Exactly solvable pieces for the spin-1/2 Heisenberg model on the stacked honeycomb lattice, J = (1, 2/3)

Spins 1/2 sit on the infinite stacked honeycomb lattice (identical layers directly above each other). Its 3D cell has two sites (A1, A2), and A2(−1,0,0) is A2 shifted by (−1,0,0) cells. Each cell's five bonds form two symmetry classes:
class 1, J₁ = 1: A1–A2, A1–A2(−1,0,0), A1–A2(0,−1,0) (in a layer, making sheets)
class 2, J₂ = 2/3: A1–A1(0,0,1), A2–A2(0,0,1) (between layers, making chains)
H = Σ J Sᵢ·Sⱼ counts each bond once, with ħ = 1. Bound the ground-state energy per site, e.

Decimal bounds are rounded outwards (lower ones down, upper ones up). Gaps and percentages come from the printed numbers.

Let cₖ be the mean of ⟨S·S⟩ over class k. The classes have 3/2 and 1 bonds per site, so e = (3/2)c₁ + (2/3)c₂. An operator inequality on a small piece, averaged over its symmetry copies, constrains c₁ and c₂ in any state. Minimizing e under such constraints gives a lower bound. A piece's sites are numbered as listed, and a sum of spins shares its letter with its quantum number.

Single bonds allow −3/4 ≤ c₁, c₂ ≤ 1/4, so e ≥ −13/8, with the optimum c = (−3/4, −3/4).

Stars.
(a) On the four-arm star {A1, A2, A1(0,0,1), A2(−1,0,0), A2(0,−1,0)}, K = S₂+S₃+S₄+S₅ and T = S₁+K give S₁·K = (1/2)T(T+1) − (1/2)K(K+1) − 3/8, with minimum −3/2 at (K, T) = (2, 3/2) (next −1 at (1, 1/2), then 0 at (0, 1/2)). Its bonds 1–2, 1–4, 1–5 (class 1) and 1–3 (class 2) give 3c₁ + c₂ ≥ −3/2, which the last optimum's −3 violates.
(b) On the five-arm star {A1, A2, A1(0,0,1), A1(0,0,−1), A2(−1,0,0), A2(0,−1,0)}, K = S₂+…+S₆ and T = S₁+K give S₁·K = (1/2)T(T+1) − (1/2)K(K+1) − 3/8, with minimum −7/4 at (K, T) = (5/2, 2) (next −5/4 at (3/2, 1), then −3/4 at (1/2, 0)). Its bonds 1–2, 1–5, 1–6 (class 1) and 1–3, 1–4 (class 2) give 3c₁ + 2c₂ ≥ −7/4, which the last optimum's −15/4 violates.
By (a) and (b), e = (1/3)(3c₁ + c₂) + (1/6)(3c₁ + 2c₂) ≥ −1/2 − 7/24 = −19/24, now at c = (−5/12, −1/4).

Complete multipartite pieces.
(c) On the square {A1, A2(0,0,1), A2, A1(0,0,1)} (opposite corners first), K = S₁+S₂, L = S₃+S₄ and T = K+L give K·L = (1/2)T(T+1) − (1/2)L(L+1) − (1/2)K(K+1), with minimum −2 at (K, L, T) = (1, 1, 0) (next −1 at (1, 1, 1)). Its bonds 1–3, 2–4 (class 1) and 1–4, 2–3 (class 2) give 2c₁ + 2c₂ ≥ −2, which the last optimum's −4/3 satisfies.
They gain nothing, as c = (−5/12, −1/4) still satisfies the one inequality kept for these pieces.

Trial states give upper bounds.
Put A2 down and A1 up, reversing with each step along the third axis. Then 3 of 3 and 2 of 2 bonds are antiparallel, so c = (−1/4, −1/4) and e ≤ −13/24 < −0.5416.
On each antiparallel bond, with i up and j down, now apply exp(−2iθ SˣᵢSʸⱼ), and write s = sin θ, u = cos θ. These gates commute, and a partner of spin S shortens a site's mean spin by u^(2S). Summing 2S over a site's partners gives m = 5. With g = uᵐ⁻¹, a gated bond's ⟨S·S⟩ is multiplied by gᵢgⱼ + s(gᵢ + gⱼ):
  c₁ = −(1/4)u⁸ − (1/2)su⁴
  c₂ = −(1/4)u⁸ − (1/2)su⁴
At s = 0.21, c ≈ (−0.3047, −0.3047) and e ≤ −0.6601.

Each row keeps the pieces above it, except in the last column. Gaps run from the exact fractions above to the −0.6601 of the gated state, relative to its magnitude.
pieces added | inequalities kept for these pieces (the strongest for each left side) | e ≥ | gap | e ≥ from these and single bonds
single bonds | 4 | −1.6250 | 146% | −1.6250
stars | 7 | −0.7917 | 20% | −0.7917
complete multipartite pieces | 1 | −0.7917 | 20% | −1.2917
The last column also rests on:
  for complete multipartite pieces, e = (5/6)c₁ + (1/3)(2c₁ + 2c₂) ≥ −5/8 − 2/3 = −31/24
Of the inequalities kept in all rows together, five aren't printed above, as no bound in the table needs them.

So −0.7917 ≤ e ≤ −0.6601. The gated state leaves slack 0.2812 in (a) and 0.2265 in (b). Multiplied by 1/3 and 1/6, that is 71% and 29% of the gap of 0.1316. With e ≤ −0.6601, the inequalities above force −0.584 ≤ c₁ ≤ −0.153; c₂ ≥ −0.645.

Varying J₂ alone also uses:
  3c₁ ≥ −5/4, from equal weights on the three-arm star {A1, A2, A2(−1,0,0), A2(0,−1,0)}
  c₁ + 2c₂ ≥ −5/4, from equal weights on the three-arm star {A1, A2, A1(0,0,1), A1(0,0,−1)}
The bound is then a broken line:
J₂ | optimal c | e ≥
0 to 1 | (−5/12, −1/4) | −5/8 − (1/4)J₂
1 to 2 | (−1/4, −1/2) | −3/8 − (1/2)J₂